Alignment of NNO in 600 GW/cm²

Treat NNO as a rigid linear rotor with B = 12.72 GHz. A nonresonant laser of 600 GW/cm², polarized linearly, acts on its polarizability anisotropy of 2.7 Å³ (B3LYP/def2-TZVPPD). The coupling is 0.3163 GHz per Å³·GW/cm². In units of B, rounded, with constants dropped and nuclear spin ignored,

H = J² − 40.3 cos²θ,

where θ is the angle between axis and field. The angular momentum J has projection M = 3 on the field. Bound the lowest energy E in this sector, and its ⟨cos²θ⟩. All claims are about this model, not about experiment.

Bounds, including derived ones and the tabulated min U and max U, are rounded outwards (lower ones down, upper ones up). Slacks come from the printed numbers.

Put c = cos θ and write the state's θ dependence as (1 − c²)^(3/2)f(c). Then H takes f to −(1 − c²)f″ + 8cf′ + (12 − 40.3c²)f. Dropping the derivatives gives E ≥ −28.30, from c = −1. The field-free state f = 1 has ⟨c⟩ = 0 and ⟨c²⟩ = 1/9, so E ≤ 7.523.

For f = exp(∫W dc) the local energy is

U = 12 − 40.3c² + 8cW − (1 − c²)(W′ + W²),

and Barta's inequalities put E between its least and greatest values on [−1, 1]. The least is concave in W, so finding a good polynomial W is a convex problem.

W = 5c gives U = 7 − 20.3c² + 25c⁴, with minima 2.88 at c = ±0.64.

W = 6.13c − 2.1c³ gives U = 5.87 − 16.4069c² + 40.2229c⁴ − 30.156c⁶ + 4.41c⁸, with minima 3.789 at c = ±0.55 and 3.940 at c = ±1.

W = 7.097c − 5.78c³ + 3.28c⁵ gives U ≈ 4.903 − 9.4544c² + 52.4287c⁴ − 119.366c⁶ + 117.8815c⁸ − 48.6752c¹⁰ + 10.7584c¹², with minima 4.316 at c = ±0.4 and 4.316 at c = ±0.78.

In the table, Ritz's upper bound uses a polynomial f of one degree more than W. Degree 25 gives E ≤ 4.46264636, which is 3.06 below the field-free state's energy. Slack is the distance from min U up to that bound, relative to 3.06. The moments are those of the dual optimum, an uncertified distribution on the lowest points of U.

degree of W | min U | slack | max U | Ritz | ⟨c²⟩ | time
1 | 2.8 | 54% | 11.7 | 4.88 | 0.383 | 40 ms
3 | 3.78 | 22% | 5.9 | 4.478 | 0.350 | 50 ms
5 | 4.31 | 5.0% | 8.5 | 4.46284 | 0.324 | 90 ms
7 | 4.396 | 2.2% | 4.74 | 4.46264736 | 0.318 | 100 ms
9 | 4.447 | 0.51% | 6.2 | 4.46264637 | 0.312 | 200 ms
11 | 4.4564 | 0.20% | 4.551 | 4.46264636 | 0.311 | 200 ms

The state of degree 25 has ⟨c²⟩ = 0.309. Altogether 4.4564 ≤ E ≤ 4.46264636, or about 56.76 GHz for NNO. Ritz's bound is at least as close as Barta's in every row.

E is concave in the coupling x = 40.3 of cos²θ, with slope −⟨cos²θ⟩. Lower bounds on either side (each from its own W), with the Ritz bound at x (rounded up), therefore enclose the slope. W of degree 1 gives E ≥ 10.6 at x = 10.3 and E ≥ −11 at 70.3, so (10.6 − 4.5)/30 ≤ ⟨cos²θ⟩ ≤ (4.5 + 11)/30, or 0.20 ≤ ⟨cos²θ⟩ ≤ 0.52. W of degree 3 gives E ≥ 6.8 at x = 30.3 and E ≥ −0.1 at 50.3, so (6.8 − 4.5)/10 ≤ ⟨cos²θ⟩ ≤ (4.5 + 0.1)/10, or 0.23 ≤ ⟨cos²θ⟩ ≤ 0.46. W of degree 11 gives E ≥ 4.762 at x = 39.3 and E ≥ 4.141 at 41.3, so (4.762 − 4.463)/1 ≤ ⟨cos²θ⟩ ≤ (4.463 − 4.141)/1, or 0.299 ≤ ⟨cos²θ⟩ ≤ 0.322.

Gaps and ratios use the printed bounds unless stated. Intermediate decimals and uncertified values are each rounded from full precision. The final lower bound is the table's at degree 11.